Relaxation rate of a facilitated spin chain with a softened constraint

In equilibrium the sites of an infinite chain independently hold 0 or 1, with probabilities 1/2 and 1/2. Site i is redrawn at rate 1 if at least one of the sets {i − 1, i + 1}, {i − 1, i + 2}, {i + 1, i + 2} and {i + 1, i + 3} holds only 1's, and at rate 1/10 otherwise. Bound the generator's gap Δ.

All bounds are rounded outwards (lower ones down, upper ones up). The percentage width comes from the printed bounds, as does the percentage after “at least”, which is rounded down.

Minus the generator is H = Σhᵢ, where hᵢ = g(1 − average over site i), and the rate g depends on the context, which is written with a dot for that site. Comparison with independent sites gives Δ ≥ 1/10.

On 2 free sites (in parentheses) between fixed ones, the slowest blocks of H are
0(00,01,10,11)000 (and 1 more with this spectrum): [[2,−1,−1,0], [−1,2,0,−1], [−1,0,2,−1], [0,−1,−1,2]]/20, eigenvalues 0, 1/10 (×2), 1/5
0(00,01,10,11)010 (and 4 more with this spectrum): [[2,−1,−1,0], [−1,11,0,−10], [−1,0,11,−10], [0,−10,−10,20]]/20, characteristic polynomial x(20x − 11)(20x² − 33x + 4), eigenvalues 0, (33 − √769)/40, 11/20, (33 + √769)/40
0(00,01,10,11)101 (and 3 more with this spectrum): [[11,−10,−1,0], [−10,20,0,−10], [−1,0,11,−10], [0,−10,−10,20]]/20, characteristic polynomial x(x − 1)(20x² − 42x + 13), eigenvalues 0, (21 − √181)/20, 1, (21 + √181)/20
1(00,01,10,11)000 (and 1 more with this spectrum): [[2,−1,−1,0], [−1,11,0,−10], [−1,0,2,−1], [0,−10,−1,11]]/20, characteristic polynomial x(10x − 1)(200x² − 240x + 31), eigenvalues 0, 1/10, (12 − √82)/20, (12 + √82)/20

On 3 free sites, the slowest blocks of H are
0(000,001,010,011,100,101,110,111)000 (and 1 more with this spectrum): [[3,−1,−1,0,−1,0,0,0], [−1,3,0,−1,0,−1,0,0], [−1,0,3,−1,0,0,−1,0], [0,−1,−1,12,0,0,0,−10], [−1,0,0,0,3,−1,−1,0], [0,−1,0,0,−1,12,0,−10], [0,0,−1,0,−1,0,3,−1], [0,0,0,−10,0,−10,−1,21]]/20, characteristic polynomial x(10x − 1)(5x − 1)(80x² − 60x + 7)(800x³ − 1560x² + 502x − 39), eigenvalues 0, 1/10, 0.119, (15 − √85)/40, 1/5, …
1(000,001,010,011,100,101,110,111)000 (and 1 more with this spectrum): [[3,−1,−1,0,−1,0,0,0], [−1,12,0,−1,0,−10,0,0], [−1,0,12,−1,0,0,−10,0], [0,−1,−1,12,0,0,0,−10], [−1,0,0,0,3,−1,−1,0], [0,−10,0,0,−1,21,0,−10], [0,0,−10,0,−1,0,12,−1], [0,0,0,−10,0,−10,−1,21]]/20, eigenvalues 0, 1/10, 0.142, 0.194, 0.435, …

Upper bounds. A test function Σₓe^(ikx)uₓ gives Δ ≤ f/S, its Dirichlet form over its variance, per site. Below, [w] is 1 where the string w occurs and 0 elsewhere. For u = [000] at k = 0, f sums probability × rate × |change|² over one direction of each move that contributes: 00(1→0)00 1/32 × 1/20 × 9; 00(1→0)01 1/32 × 1/20 × 4; 00(1→0)100 1/64 × 1/20 × 1; 00(1→0)101 1/64 × 1/2 × 1; 00(1→0)11 1/32 × 1/2 × 1; 10(1→0)00 1/32 × 1/20 × 4; 10(1→0)01 1/32 × 1/20 × 1; 1(1→0)00 1/16 × 1/20 × 1. S is the Fourier sum of the covariances at all distances. The best few distinct bounds from each length of string, with k the best multiple of π/2 or π/3 for each u:
u | mean | covariance at distance 0, 1, … | k | S | f | Δ ≤
[0] | 1/2 | 1/4 | 0 | 1/4 | 97/640 | 97/160
[00] | 1/4 | 3/16, 1/16 | 0 | 5/16 | 69/640 | 69/200
[10] | 1/4 | 3/16, −1/16 | π | 5/16 | 33/160 | 33/50
[000] | 1/8 | 7/64, 3/64, 1/64 | 0 | 15/64 | 71/1280 | 71/300
[100] | 1/8 | 7/64, −1/64, −1/64 | π/2 | 9/64 | 91/1280 | 91/180
[0000] | 1/16 | 15/256, 7/256, 3/256, 1/256 | 0 | 37/256 | 93/2560 | 93/370
[00000] | 1/32 | 31/1024, 15/1024, 7/1024, 3/1024, … | 0 | 83/1024 | 29/1280 | 116/415
[000000] | 1/64 | 63/4096, 31/4096, 15/4096, 7/4096, … | 0 | 177/4096 | 279/20480 | 93/295
Optimizing u on 2, 3, 7, 9 sites (2, 4, 64, 256 parameters, 0.7 s) gives Δ ≤ 0.340, 0.232, 0.2082, 0.2074 at k = 0.

Lower bounds. Let εₘ be the least nonzero level of m consecutive terms with the worst fixed boundary. Terms more than 3 apart commute, so their products are ≥ 0, and ‖h‖ ≤ 1. Squaring the block and adding its translates, as Knabe did, then gives Δ ≥ (mεₘ − 3²)/(m − 3), which no length below makes positive. More flexibly, a semidefinite program makes Σᵢⱼhᵢhⱼ/(m − |i − j|) − γΣhᵢ/m + Y⊗1 − 1⊗Y ≥ 0 on the block, where Y acts on the excited states of m − 1 terms, within each class of strings that they connect. Over all translates Y cancels and only distant products are missing, so H² ≥ γH and Δ ≥ γ.
m | largest matrix | εₘ ≥ | that boundary | unknowns in Y | γ | seconds
4 | 16 | 1/10 | 0…000 | 448 | 0.164 | 0.2
5 | 32 | 1/10 | 0…000 | 1920 | 0.197 | 3
6 | 64 | 1/10 | 0…000 | 7936 | 0.2044 | 86
7 | 128 | 0.099999 | 0…000 | – | not run | 0.2
8 | 256 | 0.099999 | 0…000 | – | not run | 0.6

What mattered at m = 5. Each version of that inequality is limited by a worst block state (uncertified), whose products at distance 0, 1, … add up to about the best γ, in units of its energy. With Y = 0 it has 62, 25, 6, 5, 2% of its energy on successive terms (averaged over degenerate states), whereas Y forces equal shares.
version | % of its energy in the leading contexts | products by distance | γ
Y = 0 | 0·111: 18, 0·110: 17, 0·101: 14, 0·000: 13, the rest: 38 | 0.5923, −0.2544, −0.1190, −0.1643, 0.0278 | 0.0823
no products beyond distance 3 | 0·000: 28, 0·001: 13, 0·010: 13, 0·100: 9, the rest: 37 | 0.291, −0.080, −0.031, −0.007 | 0.173
full | 0·000: 27, 0·001: 15, 0·010: 11, 0·111: 9, the rest: 38 | 0.331, −0.117, −0.021, −0.011, 0.015 | 0.197

So 0.2044 ≤ Δ ≤ 0.2074, a width of 1.4% of the upper bound. The level ε₈ ≤ 0.100001, with ≈0, ≈0, ≈0, ≈0, ≈0, ≈0, ≈0, 100% of its energy on successive terms (averaged over its degenerate states), lies at least 51% below Δ: the ends put it inside the bulk gap.